Local energies for a lattice exciton on a star with six arms

The bonds ⟨ij⟩ are 1–2, 1–3, 1–4, 1–5, 1–6, 1–7. An electron hops with amplitude −t and a hole with −t′. They have energy U on the same site and V on bonded sites. Enclose the lowest eigenvalue E₀ for
  (a) t = 2; t′ = 1; U = −4; V = −2
  (b) t = 1; t′ = 3; U = −8; V = −2
  (c) t = 2; t′ = 1; U = −12; V = −2

Bounds are rounded outwards (lower ones down, upper ones up). Percentages come from the rounded numbers as printed.

(a) Let ψ depend on the particles' sites, in the order named. No off-diagonal element is positive, so by Perron–Frobenius some ground state is nonnegative and has every symmetry. Up to the site permutations (2 3 4 5 6 7) and (2 3), the amplitudes (with their weights) are ψ₁ on [1,1] (1), ψ₂ on [1,2] (6), ψ₃ on [2,1] (6), ψ₄ on [2,2] (6), ψ₅ on [2,3] (30). The weight w counts the configurations that share an amplitude. H is symmetric for the squared norm Σ wψ², and ⟨H⟩ = Σ wψ(Hψ)/Σ wψ². On the amplitudes, H acts as
  (Hψ)₁ = −4ψ₁ − 6ψ₂ − 12ψ₃
  (Hψ)₂ = −ψ₁ − 2ψ₂ − 2ψ₄ − 10ψ₅
  (Hψ)₃ = −2ψ₁ − 2ψ₃ − ψ₄ − 5ψ₅
  (Hψ)₄ = −2ψ₂ − ψ₃ − 4ψ₄
  (Hψ)₅ = −2ψ₂ − ψ₃
The row sums are −22, −15, −10, −7, −3, so E₀ ≥ −22 (Gershgorin).

For any positive ψ, the lowest level is a weighted average of the entry-by-entry ratios Hψ/ψ, as the overlap of ψ with that nonnegative ground state shows. So the least ratio is a lower bound (Barta), while ⟨H⟩ is an upper bound. ψ = (6, 2, 2, 1, 1) gives Hψ = (−60, −22, −22, −10, −6), with ratios −10, −11, −11, −10, −6. The least gives E₀ ≥ −11, and ⟨H⟩ = (−360 − 264 − 264 − 60 − 180)/(36 + 24 + 24 + 6 + 30) = −47/5 = −9.4.

ψ = (20, 6, 7, 4, 2) gives Hψ = (−200, −60, −68, −35, −19), with ratios of about −10, −10, −9.71, −8.75, −9.5. The least gives E₀ ≥ −10, and ⟨H⟩ = (−4000 − 2160 − 2856 − 840 − 1140)/(400 + 216 + 294 + 96 + 120) = −5498/563 ≤ −9.7655.

ψ = (82, 24, 28, 13, 8) gives Hψ = (−808, −236, −273, −128, −76), with ratios of about −9.85, −9.83, −9.75, −9.85, −9.5. The least gives E₀ ≥ −404/41 ≥ −9.8537, and ⟨H⟩ = (−66256 − 33984 − 45864 − 9984 − 18240)/(6724 + 3456 + 4704 + 1014 + 1920) ≤ −9.7838.

Hence −9.8537 ≤ E₀ ≤ −9.7838, a gap of 1.2% of the trial energy's depth below the best unsymmetrized configuration (at −4). Numerically (uncertified) E₀ ≈ −9.7851, so the lower bound has 98% of the slack.

(b) Now
  (Hψ)₁ = −8ψ₁ − 18ψ₂ − 6ψ₃
  (Hψ)₂ = −3ψ₁ − 2ψ₂ − ψ₄ − 5ψ₅
  (Hψ)₃ = −ψ₁ − 2ψ₃ − 3ψ₄ − 15ψ₅
  (Hψ)₄ = −ψ₂ − 3ψ₃ − 8ψ₄
  (Hψ)₅ = −ψ₂ − 3ψ₃
The row sums are −32, −11, −21, −12, −4, so E₀ ≥ −32.

ψ = (6, 2, 2, 1, 1) gives Hψ = (−96, −28, −28, −16, −8), with ratios −16, −14, −14, −16, −8. The least gives E₀ ≥ −16, and ⟨H⟩ = (−576 − 336 − 336 − 96 − 240)/(36 + 24 + 24 + 6 + 30) = −66/5 = −13.2.

ψ = (14, 4, 3, 2, 1) gives Hψ = (−202, −57, −41, −29, −13), with ratios of about −14.43, −14.25, −13.67, −14.5, −13. The least gives E₀ ≥ −29/2 = −14.5, and ⟨H⟩ = (−2828 − 1368 − 738 − 348 − 390)/(196 + 96 + 54 + 24 + 30) = −14.18.

ψ = (81, 23, 16, 12, 5) gives Hψ = (−1158, −326, −224, −167, −71), with ratios of about −14.30, −14.17, −14, −13.92, −14.2. The least gives E₀ ≥ −386/27 ≥ −14.2963, and ⟨H⟩ = (−93798 − 44988 − 21504 − 12024 − 10650)/(6561 + 3174 + 1536 + 864 + 750) ≤ −14.1997.

Hence −14.2963 ≤ E₀ ≤ −14.1997, a gap of 1.6% of the trial energy's depth below the best unsymmetrized configuration (at −8). Numerically E₀ ≈ −14.2023, so the lower bound has 97% of the slack.

(c) Now
  (Hψ)₁ = −12ψ₁ − 6ψ₂ − 12ψ₃
  (Hψ)₂ = −ψ₁ − 2ψ₂ − 2ψ₄ − 10ψ₅
  (Hψ)₃ = −2ψ₁ − 2ψ₃ − ψ₄ − 5ψ₅
  (Hψ)₄ = −2ψ₂ − ψ₃ − 12ψ₄
  (Hψ)₅ = −2ψ₂ − ψ₃
The row sums are −30, −15, −10, −15, −3, so E₀ ≥ −30.

ψ = (3, 1, 1, 1, 1) gives Hψ = (−54, −17, −14, −15, −3), with ratios −18, −17, −14, −15, −3. The least gives E₀ ≥ −18, and ⟨H⟩ = (−162 − 102 − 84 − 90 − 90)/(9 + 6 + 6 + 6 + 30) = −176/19 ≤ −9.2631.

ψ = (20, 3, 4, 4, 1) gives Hψ = (−306, −44, −57, −58, −10), with ratios of about −15.3, −14.67, −14.25, −14.5, −10. The least gives E₀ ≥ −153/10 = −15.3, and ⟨H⟩ = (−6120 − 792 − 1368 − 1392 − 300)/(400 + 54 + 96 + 96 + 30) = −2493/169 ≤ −14.7514.

ψ = (61, 8, 11, 10, 2) gives Hψ = (−912, −117, −164, −147, −27), with ratios of about −14.95, −14.625, −14.91, −14.7, −13.5. The least gives E₀ ≥ −912/61 ≥ −14.9509, and ⟨H⟩ = (−55632 − 5616 − 10824 − 8820 − 1620)/(3721 + 384 + 726 + 600 + 120) ≤ −14.8643.

Hence −14.9509 ≤ E₀ ≤ −14.8643, a gap of 3.0% of the trial energy's depth below the best unsymmetrized configuration (at −12). Numerically E₀ ≈ −14.8711, so the lower bound has 92% of the slack.